Saturation field of competing exchange on a modulated diamond lattice, J = (−1, 1, 0.6)

Spins 1/2 sit on an infinite diamond lattice with a periodic pattern of couplings. Its 3D cell has eight sites (A1 to A4, B1 to B4), and A3(0,0,1) is A3 shifted by (0,0,1) cells. Each cell's 16 bonds form three symmetry classes:
class 1, J₁ = −1: A1–A2, A1–A3(0,0,1), A2–A4, A3–A4 (making chains)
class 2, J₂ = 1: A1–B1, A1–B4(0,−1,1), A2–B2(−1,0,0), A2–B3(−1,0,1), A3–B2, A3–B3, A4–B1(0,1,0), A4–B4 (making chains)
class 3, J₃ = 0.6: B1–B2, B1–B3(0,−1,1), B2–B4(1,−1,0), B3–B4(1,0,0) (making chains)
H = Σ J Sᵢ·Sⱼ − h Σ Sᶻᵢ counts each bond once, with ħ = 1. Bound h*, the least h at which the fully polarized state is a ground state.

Bounds are rounded outwards (lower ones down, upper ones up). Gaps come from the printed bounds.

Let p₁, p₂, p₃ average the singlet projector Π = 1/4 − S·S by class, and n average ν = 1/2 − Sᶻ. A cell's energy exceeds the polarized state's by 4p₁ − 8p₂ − 2.4 p₃ + 8hn. Since 0 ≤ Πᵢⱼ ≤ νᵢ + νⱼ, and the antiferromagnetic couplings sum to 2 at A1 and 3.2 at B1, h* ≤ 3.2.

Give a magnon, or one flipped spin, the amplitudes u = −2, 2, 2, −2, 7, −7, −7, 7 on A1, A2, A3, A4, B1, B2, B3, B4 in every cell. A bond's Π is then (Δu)²/2, and by class Σ(Δu)² is 4 × 4² = 64, 8 × 9² = 648 and 4 × 14² = 784. So h* ≥ (−64 + 648 + 0.6 × 784)/(2 × 212) = 659/265 > 2.486.

A search for compact bound states of two, three or four magnons found none that beats one magnon.

Spread the coefficients of 4p₁ − 8p₂ − 2.4 p₃ + 8hn over a cluster to make an operator W, perhaps with added terms whose weights cancel over equivalent places. If W ≥ 0, then summing its symmetry copies shows that no state lies below the polarized one, so h* ≤ h. Here are five of 50 clusters tried with tuned weights, each the best trade-off of bound and simplicity in its size range, except V, picked as a weaker contrast:
I, a hexagon: A1, A2, B2(−1,0,0), B4(0,−1,0), A4(0,−1,0), B1
II, a hexagon with two of its twelve neighbours: A1, A2, B2(−1,0,0), B4(0,−1,0), A4(0,−1,0), B1, A1(0,0,−1), A2(0,−1,0)
III, a hexagon with four of its twelve neighbours: A1, A2, B2(−1,0,0), B4(0,−1,0), A4(0,−1,0), B1, A1(0,0,−1), A2(0,−1,0), A4, B4(0,−1,1)
IV, a hexagon with five of its twelve neighbours and one further site: A1, A2, B2(−1,0,0), B4(0,−1,0), A4(0,−1,0), B1, A1(0,0,−1), A2(0,−1,0), A4, B1(−1,0,0), B4(0,−1,1), B3(−1,−1,1)
V, a hexagon with six of its twelve neighbours: A1, A2, B2(−1,0,0), B1(−1,0,0), B3(−1,−1,1), B4(0,−1,1), A1(−1,0,0), A2(0,−1,0), B1, B3(−1,0,1), B4(0,−1,0), B2(−1,0,1)
The table has the best h at which a search by Newton's method certified each, to 0.001, with the number of free weights in brackets.
cluster | sites | equal weights | tuned weights | added pair terms | added three-site terms | gap relative to 2.486 | seconds
I | 6 | 2.923 | 2.584 (7) | 2.584 (13) | 2.584 (15) | 3.9% | 1
II | 8 | 3.223 | 2.584 (11) | 2.528 (33) | 2.528 (81) | 1.7% | 3
III | 10 | 3.839 | 2.584 (15) | 2.515 (55) | not run | 1.2% | 15
IV | 12 | 3.155 | 2.496 (21) | not run | not run | 0.40% | 4
V | 12 | 3.375 | 2.600 (8) | 2.487 (34) | not run | 0.040% | 20

At h = 2.59, number the sites of I from 1 to 6 and share out these weights evenly:
Π, class 1, total 4: 4 over 1–2
Π, class 2, total −8: −2 over 1–6; −2 over 2–3; −2 over 4–5; −2 over 5–6
Π, class 3, total −2.4: −2.4 over 3–4
ν, A sites, total 10.36: 2.4 over 1; 2.4 over 2; 5.56 over 5
ν, B sites, total 10.36: 3.8 over 3; 3.76 over 4; 2.8 over 6
With 1 to 6 flipped spins, W's lowest levels are 0.0053, 0.21, 2.4, 5.9, 12, 21. Interval Cholesky factorization proves W ≥ 0.0053 outside the polarized state, where it vanishes, so h* ≤ 2.59. The table's 2.584 comes from a separate certificate at that h, with the weights tuned to seven decimals.

The best upper bound is the table's entry for V with added pair terms, whose certificate isn't printed. So 2.486 ≤ h* ≤ 2.487. The two sides are only 0.001 apart.